Bottom of the lowest band, from local energies, in a rhombohedral lattice with space group R3̄c

A particle in the infinite continuum has H = −∇² + V, where

V = 3 C₁
C₁ = cos(3x − 2y − z) − cos(3x − y + z) − cos(2x − 3y − z) + cos(2x + y + z) + cos(x − 3y + z) − cos(x + 2y − z)

The coordinates are the phases bᵢ·r of the conventional cell's reciprocal basis, so ∇² = ∂x² + ∂x∂y + ∂y² + 0.25∂z², with energies in units of ħ²b₁²/2m. Reciprocal vectors G = (h, j, l) have integer entries with j + l − h divisible by 3, and |G|² = h² + hj + j² + 0.25l². Bound the least energy E₀, which is measured from V's mean.

Bounds are rounded outwards (lower ones down, upper ones up). Percentages come from the printed numbers.

Term by term V ≥ −(3×6) = −18, and subdividing the cell proves V ≥ v = −13.2. To improve on E₀ ≥ −13.2, write H = (∇ + ∇S)†·(∇ + ∇S) + ε, with S real and periodic. Here ε = V + ∇²S − |∇S|² is the local energy of exp(−S). The first term is nonnegative and annihilates exp(−S), so min ε ≤ E₀ ≤ max ε (Barta).

Build S from C₁. Each symmetrized wave C below has −∇²C = tC, so its coefficient in ∇Cᵢ·∇Cⱼ is that in CᵢCⱼ times (tᵢ + tⱼ − t)/2.

wave | t | size at most
C₁ | 7.25 | 6
C₂ = cos(x − 2z) + cos(y + 2z) + cos(x − y + 2z) | 2 | 3
C₃ = cos(2x − y) + cos(x − 2y) + cos(x + y) | 3 | 3
C₄ = cos(3x − 2y + 2z) + cos(3x − y − 2z) + cos(2x − 3y + 2z) + cos(2x + y − 2z) + cos(x − 3y − 2z) + cos(x + 2y + 2z) | 8 | 6
C₅ = cos(4x − 2y) + cos(2x − 4y) + cos(2x + 2y) | 12 | 3
C₆ = cos(4x − 2z) + cos(4y + 2z) + cos(4x − 4y + 2z) | 17 | 3
C₇ = cos(5x − 4y) + cos(5x − y) + cos(4x − 5y) + cos(4x + y) + cos(x − 5y) + cos(x + 4y) | 21 | 6
C₈ = cos(5x + 2z) + cos(5y − 2z) + cos(5x − 5y − 2z) | 26 | 3
C₉ = cos(6x − 3y) + cos(3x − 6y) + cos(3x + 3y) | 27 | 3
C₁₀ = cos(6x − 4y − 2z) + cos(6x − 2y + 2z) + cos(4x − 6y − 2z) + cos(4x + 2y + 2z) + cos(2x − 6y + 2z) + cos(2x + 4y − 2z) | 29 | 6

C₁² = 3 − C₂ − C₃ + C₄ − C₅ − C₆ + C₇ − C₈ − C₉ + (1/2) C₁₀, so |∇C₁|² = 87/4 − (25/4) C₂ − (23/4) C₃ + (13/4) C₄ − (5/4) C₅ + (5/4) C₆ − (13/4) C₇ + (23/4) C₈ + (25/4) C₉ − (29/8) C₁₀

For S = s₁C₁, ε has mean −21.75 s₁², and its terms include C₁ times 3 − 7.25 s₁.

The coefficient 12/29 would make ∇²S cancel V. Tuned for a term-by-term estimate, S = 0.13 C₁ gives
ε = −0.367575 + 2.0575 C₁ + 0.105625 C₂ + 0.097175 C₃ − 0.054925 C₄ + 0.021125 C₅ − 0.021125 C₆ + 0.054925 C₇ − 0.097175 C₈ − 0.105625 C₉ + 0.0612625 C₁₀.
The waves add up to at most 14.716 in size, so E₀ ≥ −15.09, which is no better than v.

Tuned for the true minimum, S = 0.23 C₁ gives
ε = −1.150575 + 1.3325 C₁ + 0.330625 C₂ + 0.304175 C₃ − 0.171925 C₄ + 0.066125 C₅ − 0.066125 C₆ + 0.171925 C₇ − 0.304175 C₈ − 0.330625 C₉ + 0.1917625 C₁₀.
At (0, π/2, π/2), ε ≈ −5.96, and subdivision proves −6.20 ≤ ε ≤ 5.9 everywhere.

Since min ε is concave in S, it can be maximized numerically, and then proved by subdivision. The listed waves join S in order of their terms' sizes in the last ε above. The shortfall is measured from the upper end of −3.879 ≤ E₀ ≤ −3.878, which Ritz's method and a Schur complement give in 504 fully symmetric functions (the ground state is positive, so it has that symmetry).

waves in S | rounded coefficient of C₁ | E₀ ≥ | relative shortfall | time
C₁ | 0.23 | −6.20 | 60% | 0.2 s
+ C₄, C₁₀ | 0.24 | −6.02 | 55% | 0.7 s
+ C₂, C₇, C₉ | 0.30 | −5.23 | 35% | 0.6 s
+ C₃, C₅, C₆, C₈ | 0.30 | −4.73 | 22% | 0.6 s

Add one wave to C₁ and optimize again, for six of the nine others. C₂ with a rounded coefficient of 0.027 gives E₀ ≥ −6.11 (removing 3.9% of the shortfall), C₄ with −0.0095 gives −6.02 (7.8%), C₉ with −0.010 gives −5.72 (21%) and C₁₀ with 0.0035 gives −6.04 (6.9%). C₃ and C₇ each remove little or nothing.

Second-order perturbation theory gives −3²×3/7.25 ≈ −3.724, which is provably too high, by about 4.0% of |E₀|.